A two-dimensional donor with Rashba and Dresselhaus couplings, in an in-plane Zeeman field

In effective atomic units, H = ½p² + 0.75σ_xp_y − 1.25σ_yp_x − ½σ_x − 1/r, with Pauli matrices σ. The Rashba and Dresselhaus constants are 1 and −0.25, with x along [110]. Enclose E, the lowest level with even parity under x → −x combined with σ_x, in the 2D continuum.

Bounds, including intermediate ones, are rounded outwards (lower ones down, upper ones up). Gaps and percentages come from the printed numbers.

Without the attraction, H₀ has the lowest band ½p² − √((0.75p_y − 0.5)² + (1.25p_x)²). At its minimum the spin makes an angle with the field whose cosine is 0.5, and the energy is E₀ = −1.25²/2 − 0.5²/2 = −0.90625. Below, a label (m, spin) stands for its normalized projection on the mirror sector, so that m = 0 with ↑ has the spinor (|↑⟩ + |↓⟩)/√2.

Absorbing the coupling into a matrix gauge field costs at most (0.5625 + 1.5625)/2, so the diamagnetic inequality gives E ≥ −2 − 1.0625 − 0.5 = −3.5625. Giving 0.305p² to the attraction puts its lowest level in this sector, n = 1/2, at −2/0.61. Then the band of H₀ − 0.305p² starts at −1.25²/0.78 − 0.39·0.5²/2 ≥ −2.052. Together, E ≥ −5.331. From above, the trial function e^(−λr) with n, m, spin = 1/2, 0, ↑ has ⟨H⟩ = 0.5λ² − 2λ − 0.5, and λ = 2 gives E ≤ −2.5.

To prove E ≥ ε, show that H − ε has no negative eigenvalue. For a share t of the kinetic energy, write H − ε = [t(p² + λ²)/2 − 1/r] + W. The bracket is diagonal in the Sturmians, which are Coulomb functions with the common exponent λ and ⟨1/r⟩ = 1. Its entries are tλn − 1, with n = radial nodes + |m| + ½, so only the first few are negative. If W ≥ 0, then W ≥ WP(PWP)⁻¹PW for any projector P (Aronszajn), and with P on a few Sturmians that leaves a finite matrix. For one function φ, with w = ⟨s, Wφ⟩ on each Sturmian s, the determinant changes sign, so that one negative eigenvalue is lifted, if ⟨φ, Wφ⟩ + Σw²/(tλn − 1) < 0. Sturmians left out of a table have w = 0.

Take t = 0.56, λ = 2.5 and ε = −3.68. Then the band of H₀ − 0.28p² starts at −1.25²/0.88 − 0.44·0.5²/2 ≥ −1.83057. That is at least ε + tλ²/2 = −1.93, so W ≥ 0. For the single Sturmian φ with n, m, spin = 1/2, 0, ↑,
  Wφ = [0.55/r + 0.555 + 0.75σ_xp_y − 1.25σ_yp_x − ½σ_x]φ.
The table has each operator's element between s and φ at λ = 1. By scaling, w is their sum with the weights 0.555/2.5 = 0.222, 0.75, −1.25 and −0.5/2.5 = −0.2, plus 0.55 for s = φ.
s (n, m, spin) | overlap | σ_xp_y | σ_yp_x | σ_x | w | tλn − 1 | w²/(tλn − 1)
1/2, 0, ↑ | 1/2 | 0 | 0 | 1/2 | 0.5610 | −0.3 | −1.049
3/2, 0, ↑ | −1/2 | 0 | 0 | −1/2 | −0.01100 | 1.1 | 1.1e-4
3/2, 1, ↑ | 0 | √2/4 | √2/4 | 0 | −0.1768 | 1.1 | 0.02842
3/2, 1, ↓ | 0 | √2/4 | −√2/4 | 0 | 0.7071 | 1.1 | 0.4545
The last column and ⟨φ, Wφ⟩ = 0.5610 add up to −0.0050 < 0. That lifts the bracket's only negative entry, so E ≥ −3.68.

A mixture φ = Σ c·s does better, at t = 0.52, λ = 2.5 and ε = −3.39. Then the band of H₀ − 0.26p² starts at −1.25²/0.96 − 0.48·0.5²/2 ≥ −1.68761. That covers ε + tλ²/2 = −1.765. With ⟨X⟩ for ⟨s, Xφ⟩ at λ = 2.5,
  w = ⟨s, Wφ⟩ = 1.2·n·c + 0.265⟨1⟩ + 0.75⟨σ_xp_y⟩ − 1.25⟨σ_yp_x⟩ − 0.5⟨σ_x⟩.
s (n, m, spin) | c | ⟨1⟩ | ⟨σ_xp_y⟩ | ⟨σ_yp_x⟩ | ⟨σ_x⟩ | w | tλn − 1 | w²/(tλn − 1)
1/2, 0, ↑ | 5 | 1.000 | −0.3536 | 0.3536 | 1.000 | 2.058 | −0.35 | −12.10
3/2, 0, ↑ | 0 | −1.000 | 0 | 0 | −1.000 | 0.2350 | 0.95 | 0.058
3/2, 1, ↑ | 0 | 0 | 1.7678 | 1.7678 | −0.60000 | −0.5839 | 0.95 | 0.3589
3/2, 1, ↓ | −1 | −0.6000 | 1.768 | −1.768 | 0 | 1.577 | 0.95 | 2.618
5/2, 0, ↑ | 0 | 0 | 0.3536 | −0.3536 | 0 | 0.7072 | 2.25 | 0.2223
5/2, 1, ↑ | 0 | 0 | 0 | 0 | 0.3464 | −0.1732 | 2.25 | 0.013
5/2, 1, ↓ | 0 | 0.3464 | 0 | 0 | 0 | 0.09180 | 2.25 | 0.0037
5/2, 2, ↑ | 0 | 0 | −0.8660 | −0.8660 | 0 | 0.4330 | 2.25 | 0.083
Here Σ cw = 8.713 and the last column sums to −8.743. Their total is negative, so E ≥ −3.39.

Now P takes all Sturmians with n ≤ N. The upper bound is Rayleigh–Ritz's in the same shells, with its own λ, and both are checked in interval arithmetic.
N | functions | λ | t | lower | upper | gap/binding | seconds, given λ
1/2 | 1 | 2.7 | 0.52 | −3.67 | −2.50 | 0.48 | 0.009
3/2 | 4 | 2.5 | 0.52 | −3.352 | −3.281 | 0.029 | 0.009
5/2 | 9 | 2.5 | 0.52 | −3.3307 | −3.3232 | 0.0031 | 0.009
9/2 | 25 | 2.5 | 0.52 | −3.328623 | −3.328583 | 1.7e-5 | 0.01
13/2 | 49 | 2.5 | 0.52 | −3.32861252 | −3.32861231 | 8.7e-8 | 0.01
The binding energy obeys 2.42236231 ≤ E₀ − E ≤ 2.42236252, and relative gaps use its lower end. The earlier lower bounds fall short of the best upper one by 9.7% (diamagnetic inequality), 83% (shared kinetic energy), 15% (one-function projection) and 2.5% (mixture).

Perturbation theory from −2 adds −0.5 at first order, and −1.0625 (|m| = 1) at second order. Its total, −3.563, is below the best lower bound by 9.7% of the binding energy.

Keeping only the lowest angular momenta, at N = 9/2 and the same λ, with t searched afresh:
max abs(m) | its weight in ψ at N = 13/2 (uncertified) | lower | upper
0 | 0.8330 | −3.61 | −2.49
1 | 0.1623 | −3.3375 | −3.311
2 | 0.0042 | −3.32934 | −3.3262
3 | 4.9e-4 | −3.328640 | −3.328548

The best Ritz function's moments (uncertified), with the first trial's in brackets, are ⟨1/r⟩ ≈ 4.26 (4.00), ⟨r⟩ ≈ 0.457 (0.500), ⟨σ_xp_y⟩ ≈ −0.570 (0), ⟨σ_yp_x⟩ ≈ 0.952 (0) and ⟨σ_x⟩ ≈ 0.782 (1.00).

Varying a factor on the coupling:
factor | E₀ | binding at least | at most
0.3 | −0.5253 | 2.0515 | 2.0516
0.7 | −0.6378 | 2.2740 | 2.2741
1 | −0.90625 | 2.4223 | 2.4224
1.4 | −2501/1568 | 2.5004 | 2.5005

The sector's lowest level of H + gσ_x is concave in g, and its slope is the mean ⟨σ_x⟩. So the chords between lower bounds at ±g and E ≤ −3.32861231 enclose that mean.
g | lower at g | lower at −g | mean ≥ | ≤
0.1 | −3.25126972 | −3.40764103 | 0.773 | 0.791
0.01 | −3.32079937 | −3.33644251 | 0.7812 | 0.7831
0.002 | −3.32704853 | −3.33017718 | 0.78189 | 0.78244